Exactly solvable pieces for the spin-5/2 Heisenberg model on the bond-decorated face-centred cubic lattice

Spins 5/2 sit on the infinite face-centred cubic lattice with an extra site on every bond. Its 3D cell has seven sites (A, B1 to B6), and B1(0,−1,−1) is B1 shifted by (0,−1,−1) cells. Each cell's twelve bonds are equivalent, with J = 1: A–B1, A–B1(0,−1,−1), A–B2, A–B2(0,−1,0), A–B3, A–B3(−1,0,−1), A–B4, A–B4(−1,1,0), A–B5, A–B5(0,0,1), A–B6, A–B6(1,0,0).
H = Σ J Sᵢ·Sⱼ counts each bond once, with ħ = 1. Bound the ground-state energy per site, e.

Decimal bounds are rounded outwards (lower ones down, upper ones up). Gaps and percentages come from the printed numbers.

Let c be the mean of ⟨S·S⟩ over the bonds. There are 12/7 bonds per site, so e = (12/7)c. An operator inequality on a small piece, averaged over its symmetry copies, constrains c in any state. Minimizing e under such constraints gives a lower bound. A piece's sites are numbered as listed, and a sum of spins shares its letter with its quantum number.

Single bonds allow −35/4 ≤ c ≤ 25/4, so e ≥ −15, with the optimum c = −35/4.

Stars.
(a) On the twelve-arm star {A, B1, B2, B3, B4, B5, B6, B2(0,−1,0), B5(0,0,1), B6(1,0,0), B1(0,−1,−1), B3(−1,0,−1), B4(−1,1,0)}, K = S₂+…+S₁₃ and T = S₁+K give S₁·K = (1/2)T(T+1) − (1/2)K(K+1) − 35/8, with minimum −155/2 at (K, T) = (30, 55/2) (next −75 at (29, 53/2), then −145/2 at (28, 51/2)). Its twelve bonds give 12c ≥ −155/2, which the last optimum's −105 violates.
By (a), e = (1/7)(12c) ≥ −155/14, now at c = −155/24.

Trial states give upper bounds.
Put B1, B2, B3, B4, B5 and B6 down and A up in every cell. Then 12 of 12 bonds are antiparallel, so c = −25/4 and e ≤ −75/7 < −10.7142.
On each antiparallel bond, with i up and j down, now apply exp(−2iθ SˣᵢSʸⱼ), and write s = sin θ, u = cos θ. These gates commute, and a partner of spin S shortens a site's mean spin by u^(2S). Summing 2S over a site's partners gives m = 60 (A) and 10 (B1, B2, B3, B4, B5, B6). With g = uᵐ⁻¹, a gated bond's ⟨S·S⟩ is multiplied by gᵢgⱼ + s(gᵢ + gⱼ):
  c = −(25/4)u⁶⁸ − (25/4)su⁹ − (25/4)su⁵⁹
At s = 0.03, c ≈ −6.43089 and e ≤ −11.0243.

Each row keeps the pieces above it, except in the last column. Gaps run from the exact fractions above to the −11.0243 of the gated state, relative to its magnitude.
pieces added | inequalities kept for these pieces (the strongest for each left side) | e ≥ | gap | e ≥ from these and single bonds
single bonds | 2 | −15.0000 | 36% | −15.0000
stars | 1 | −11.0715 | 0.43% | −11.0715

So −11.0715 ≤ e ≤ −11.0243.